Temple–Kato bounds from the top down for a well between two plateaus

(a) A particle on the line has H = −d²/dx² + V with V = 36 tanh⁴x − (1/2) tanh²x − 9 tanh x (ħ²/2m = 1). E₀ < E₁ < … are its levels. Starting from a crude lower bound on E₂, enclose E₁ and then E₀.
(b) As in (a), with V = 36 tanh⁴x − 4 tanh²x − 9 tanh x.

Bounds are rounded outwards (lower ones down, upper ones up), and energy variances are rounded up. Gaps and percentages come from the rounded numbers as printed.

(a) Put t = tanh x ∈ (−1, 1), so that t′ = 1 − t² and V = 36t⁴ − t²/2 − 9t, which tends to 89/2 on the left and 53/2 on the right.

Let E₂ mean the edge of the continuum if there is no third level. The Rosen–Morse potential V₀ = 621t²/16 − 69t/8 has levels eₙ = 621/16 − (23/4 − n)² − (4761/256)/(23/4 − n)² while 23/4 − n > √69/4, and a continuum from 483/16. Since
  V − V₀ + 276/25 = 36t⁴ − 629t²/16 − 3t/8 + 276/25 = 36(t² − 11/20)² + (15/64)(t − 4/5)² + 17t²/320 ≥ 0
min–max gives E₂ ≥ 9371/400 − 276/25 = 991/80 > 37/3.

Write η for a state's mean energy and σ² for its variance. For χ = (t − 1/4)φ with φ = e^x·sech⁴x, (H − 9)χ = (36t⁵ − 9t⁴ − 61t³/2 + 49t²/8 + 17t/4 − 1/2)φ. Averaging over the normalized φ², (n + 8)⟨tⁿ⁺¹⟩ = n⟨tⁿ⁻¹⟩ + 2⟨tⁿ⟩, so ⟨t⟩ = 1/4, ⟨t²⟩ = 1/6, ⟨t³⟩ = 1/12, ⟨t⁴⟩ = 2/33, ⟨t⁵⟩ = 5/132, ⟨t⁶⟩ = 25/858, ⟨t⁷⟩ = 35/1716, ⟨t⁸⟩ = 7/429, ⟨t⁹⟩ = 7/572 and ⟨t¹⁰⟩ = 49/4862. Then
  ‖χ‖² = ⟨t² − t/2 + 1/16⟩ = 1/6 − 1/8 + 1/16 = 5/48
  (χ, (H − 9)χ) = ⟨36t⁶ − 18t⁵ − 113t⁴/4 + 55t³/4 + 87t²/32 − 25t/16 + 1/8⟩ = 150/143 − 15/22 − 113/66 + 55/48 + 29/64 − 25/64 + 1/8 = −5/429
  ‖(H − 9)χ‖² = ⟨1296t¹⁰ − 648t⁹ − 2115t⁸ + 990t⁷ + 1126t⁶ − 3889t⁵/8 − 13615t⁴/64 + 1321t³/16 + 191t²/16 − 17t/4 + 1/4⟩ = 31752/2431 − 1134/143 − 4935/143 + 525/26 + 14075/429 − 19445/1056 − 13615/1056 + 1321/192 + 191/96 − 17/16 + 1/4 = 57935/155584
so η₁ = 9 + (−5/429)/(5/48) = 1271/143 and σ₁² = (57935/155584)/(5/48) − (16/143)² < 3.57. As (H − E₁)(H − 37/3) ≥ 0, E₁ ≥ 1271/143 − 3.57/(37/3 − 1271/143) > 7.85.

Now E₁ ≥ 23/3 serves in Temple's inequality for the lowest level. For ψ = φ = e^x·sech⁴x, (H − 3)ψ = (36t⁴ − 41t²/2 − t)φ. With the same moments,
  (ψ, (H − 3)ψ) = ⟨36t⁴ − 41t²/2 − t⟩ = 24/11 − 41/12 − 1/4 = −49/33
  ‖(H − 3)ψ‖² = ⟨1296t⁸ − 1476t⁶ − 72t⁵ + 1681t⁴/4 + 41t³ + t²⟩ = 3024/143 − 6150/143 − 30/11 + 1681/66 + 41/12 + 1/6 = 7663/1716
so η = 3 − 49/33 = 50/33 and σ² = 7663/1716 − (49/33)² < 2.27. Thus E₀ ≥ 50/33 − 2.27/(23/3 − 50/33) > 1.14.

Since E₀ ≤ 50/33, also (H − 50/33)(H − E₁) ≥ 0, and χ gives Kato's E₁ ≤ 1271/143 + 3.57/(1271/143 − 50/33) < 9.38.

So 1.14 ≤ E₀ ≤ 1.52, a gap of 9.2% of the zero-point energy (4.15). Numerically (uncertified) E₀ ≈ 1.392. On the same scale the lower bound misses it by 6.1%, and the upper by 3.1%. The interval 7.85 ≤ E₁ ≤ 9.38, around the numerical 8.768, is 21% of the numerical spacing.

(b) Put t = tanh x ∈ (−1, 1), so that t′ = 1 − t² and V = 36t⁴ − 4t² − 9t, which tends to 41 on the left and 23 on the right.

The Rosen–Morse potential V₀ = 143t²/4 − 33t/4 has levels eₙ = 143/4 − (11/2 − n)² − (1089/64)/(11/2 − n)² while 11/2 − n > √66/4, and a continuum from 55/2. Since
  V − V₀ + 93/8 = 36t⁴ − 159t²/4 − 3t/4 + 93/8 = (t − 3/4)²[36(t + 3/4)² + 3/8] + (3/8)(t − 1/4)² ≥ 0
min–max gives E₂ ≥ 17335/784 − 93/8 = 8221/784 > 31/3.

For χ = (t − 1/3)φ with φ = e^x·(sech x)^(7/2), (H − 8)χ = (36t⁵ − 12t⁴ − 115t³/4 + 79t²/12 + 25t/6 − 1/6)φ. Averaging over the normalized φ², (n + 7)⟨tⁿ⁺¹⟩ = n⟨tⁿ⁻¹⟩ + 2⟨tⁿ⟩, so ⟨t⟩ = 2/7, ⟨t²⟩ = 11/56, ⟨t³⟩ = 3/28, ⟨t⁴⟩ = 9/112, ⟨t⁵⟩ = 3/56, ⟨t⁶⟩ = 19/448, ⟨t⁷⟩ = 1/32, ⟨t⁸⟩ = 23/896, ⟨t⁹⟩ = 9/448 and ⟨t¹⁰⟩ = 243/14336. Then
  ‖χ‖² = ⟨t² − 2t/3 + 1/9⟩ = 11/56 − 4/21 + 1/9 = 59/504
  (χ, (H − 8)χ) = ⟨36t⁶ − 24t⁵ − 99t⁴/4 + 97t³/6 + 71t²/36 − 14t/9 + 1/18⟩ = 171/112 − 9/7 − 891/448 + 97/56 + 781/2016 − 4/9 + 1/18 = −23/1344
  ‖(H − 8)χ‖² = ⟨1296t¹⁰ − 864t⁹ − 1926t⁸ + 1164t⁷ + 15497t⁶/16 − 11773t⁵/24 − 27683t⁴/144 + 580t³/9 + 91t²/6 − 25t/18 + 1/36⟩ = 19683/896 − 243/14 − 22149/448 + 291/8 + 294443/7168 − 11773/448 − 27683/1792 + 145/21 + 143/48 − 25/63 + 1/36 = 8837/21504
so η₁ = 8 + (−23/1344)/(59/504) = 3707/472 and σ₁² = (8837/21504)/(59/504) − (69/472)² < 3.49. As (H − E₁)(H − 31/3) ≥ 0, E₁ ≥ 3707/472 − 3.49/(31/3 − 3707/472) > 6.44.

Now E₁ ≥ 19/3 serves in Temple's inequality for the lowest level. For ψ = φ = e^x·sech⁴x, (H − 3)ψ = (36t⁴ − 24t² − t)φ. Averaging over the normalized φ², (n + 8)⟨tⁿ⁺¹⟩ = n⟨tⁿ⁻¹⟩ + 2⟨tⁿ⟩, so ⟨t⟩ = 1/4, ⟨t²⟩ = 1/6, ⟨t³⟩ = 1/12, ⟨t⁴⟩ = 2/33, ⟨t⁵⟩ = 5/132, ⟨t⁶⟩ = 25/858 and ⟨t⁸⟩ = 7/429. Then
  (ψ, (H − 3)ψ) = ⟨36t⁴ − 24t² − t⟩ = 24/11 − 4 − 1/4 = −91/44
  ‖(H − 3)ψ‖² = ⟨1296t⁸ − 1728t⁶ − 72t⁵ + 576t⁴ + 48t³ + t²⟩ = 3024/143 − 7200/143 − 30/11 + 384/11 + 4 + 1/6 = 6131/858
so η = 3 − 91/44 = 41/44 and σ² = 6131/858 − (91/44)² < 2.87. Thus E₀ ≥ 41/44 − 2.87/(19/3 − 41/44) > 0.40.

Since E₀ ≤ 41/44, also (H − 41/44)(H − E₁) ≥ 0, and χ gives Kato's E₁ ≤ 3707/472 + 3.49/(3707/472 − 41/44) < 8.36.

So 0.40 ≤ E₀ ≤ 0.94, a gap of 13% of the zero-point energy (4.12). Numerically (uncertified) E₀ ≈ 0.730. On the same scale the lower bound misses it by 8.0%, and the upper by 5.1%. The interval 6.44 ≤ E₁ ≤ 8.36, around the numerical 7.739, is 27% of the numerical spacing.